Saturation field of competing exchange on a 1/4-depleted body-centred cubic lattice, J = (−2, 1)

Spins 1/2 sit on an infinite body-centred cubic lattice with 1/4 of its sites removed. Its 3D cell has three sites (A1 to A3), and A2(0,−1,1) is A2 shifted by (0,−1,1) cells. Each cell's nine bonds form two symmetry classes:
class 1, J₁ = −2: A1–A2, A1–A2(0,−1,1), A1–A3(−1,0,0), A1–A3(0,0,1), A2–A3, A2–A3(−1,1,0) (making a connected net)
class 2, J₂ = 1: A1–A1(1,0,0), A2–A2(1,0,0), A3–A3(1,0,0) (making chains)
H = Σ J Sᵢ·Sⱼ − h Σ Sᶻᵢ counts each bond once, with ħ = 1. Bound h*, the least h at which the fully polarized state is a ground state.

Bounds are rounded outwards (lower ones down, upper ones up), and a tiny safety margin can shift even round values. Gaps and percentages come from the printed bounds.

Let p₁, p₂ average the singlet projector Π = 1/4 − S·S by class, and n average ν = 1/2 − Sᶻ. A cell's energy exceeds the polarized state's by 12p₁ − 3p₂ + 3hn. Since 0 ≤ Πᵢⱼ ≤ νᵢ + νⱼ, and the antiferromagnetic couplings sum to 2 at A1, h* ≤ 2.

A magnon is one flipped spin in a Bloch wave.

This optimized state lies below the polarized one for h under its entry, by interval arithmetic.
state | h* ≥
one magnon, with Bloch phases (120°, 40°, −40°) per cell | 0.564
A search for compact bound states of two, three or four magnons found none that beats one magnon.

Spread the coefficients of 12p₁ − 3p₂ + 3hn over a cluster to make an operator W, perhaps with added terms whose weights cancel over equivalent places. If W ≥ 0, then summing its symmetry copies shows that no state lies below the polarized one, so h* ≤ h. Here are six of 47 clusters tried with tuned weights, each the best trade-off of bound and simplicity in its size range, except V, picked as a weaker contrast:
I, a square with one of its 15 neighbours: A1, A2, A2(1,0,0), A1(1,0,0), A3
II, a square with three of its 15 neighbours: A1, A2, A2(1,0,0), A1(1,0,0), A3, A3(1,0,0), A3(−1,0,0)
III, a square with five of its 15 neighbours: A1, A2, A2(1,0,0), A1(1,0,0), A3, A3(1,0,0), A3(−1,0,0), A2(−1,0,0), A1(2,0,0)
IV, a square with seven of its 15 neighbours: A1, A2, A2(1,0,0), A1(1,0,0), A3, A3(1,0,0), A3(−1,0,0), A2(−1,0,0), A1(2,0,0), A1(−1,0,0), A2(2,0,0)
V, a class-1 hexagon with six of its 24 neighbours: A1, A2, A3(−1,1,0), A1(0,1,0), A2(0,0,1), A3(0,0,1), A1(1,0,0), A2(−1,0,0), A3(0,1,0), A1(−1,1,0), A2(1,0,1), A3(−1,0,1)
VI, a square with ten of its 14 neighbours: A1, A2, A3, A1(1,0,0), A2(1,0,0), A3(−1,0,0), A2(−1,0,0), A3(1,0,0), A1(−1,0,0), A1(2,0,0), A3(0,0,1), A2(1,−1,1), A2(0,−1,1), A3(1,0,1)
The table has the best h at which a search by Newton's method certified each, to 0.001, with the number of free weights in brackets.
cluster | sites | equal weights | tuned weights | added pair terms | added three-site terms | gap relative to 0.564 | seconds
I | 5 | 1.453 | 0.898 (3) | 0.838 (7) | 0.833 (15) | 48% | 0.6
II | 7 | 0.837 | 0.705 (6) | 0.692 (18) | 0.674 (58) | 20% | 2
III | 9 | 0.926 | 0.651 (9) | 0.647 (33) | not run | 15% | 3
IV | 11 | 0.911 | 0.625 (12) | 0.620 (52) | not run | 9.9% | 11
V | 12 | 2.001 | 2.001 (1) | 2.001 (3) | not run | 255% | 5
VI | 14 | 1.031 | 0.610 (17) | 0.584 (83)* | not run | 3.5% | 77
A * after a bound marks a search that stopped early.

At h = 0.63, number the sites of IV from 1 to 11 and share out these weights evenly:
Π, class 1, total 12: 3.52 over 1–2, 3–4; 2.51 over 1–7, 3–6; 4.12 over 2–5, 4–5; 1.36 over 6–9, 7–8; 0.49 over 8–10, 9–11
Π, class 2, total −3: −1.13 over 1–4, 2–3; −0.39 over 1–10, 3–11; −0.65 over 2–8, 4–9; −0.83 over 5–6, 5–7
ν, total 1.89: 0.46 over 1, 3; 0.55 over 2, 4; 0.24 over 5; 0.23 over 6, 7; 0.24 over 8, 9; 0.17 over 10, 11
With 1 to 6 flipped spins, W's lowest levels are 0.0062, 0.0077, 0.0041, 0.023, 0.074, 0.13, and no other sector of flipped spins goes below the least of them. Interval Cholesky factorization proves W ≥ 0.0041 outside the polarized state, where it vanishes, so h* ≤ 0.63. The table's 0.625 comes from a separate certificate at that h, with the weights tuned to seven decimals.

The best upper bound is the table's entry for VI with added pair terms, whose certificate isn't printed. So 0.564 ≤ h* ≤ 0.584. Cluster VI closes 99% of the distance from 2 to 0.564. No state tried beats the single magnon's 0.564, but the bounds leave room for one.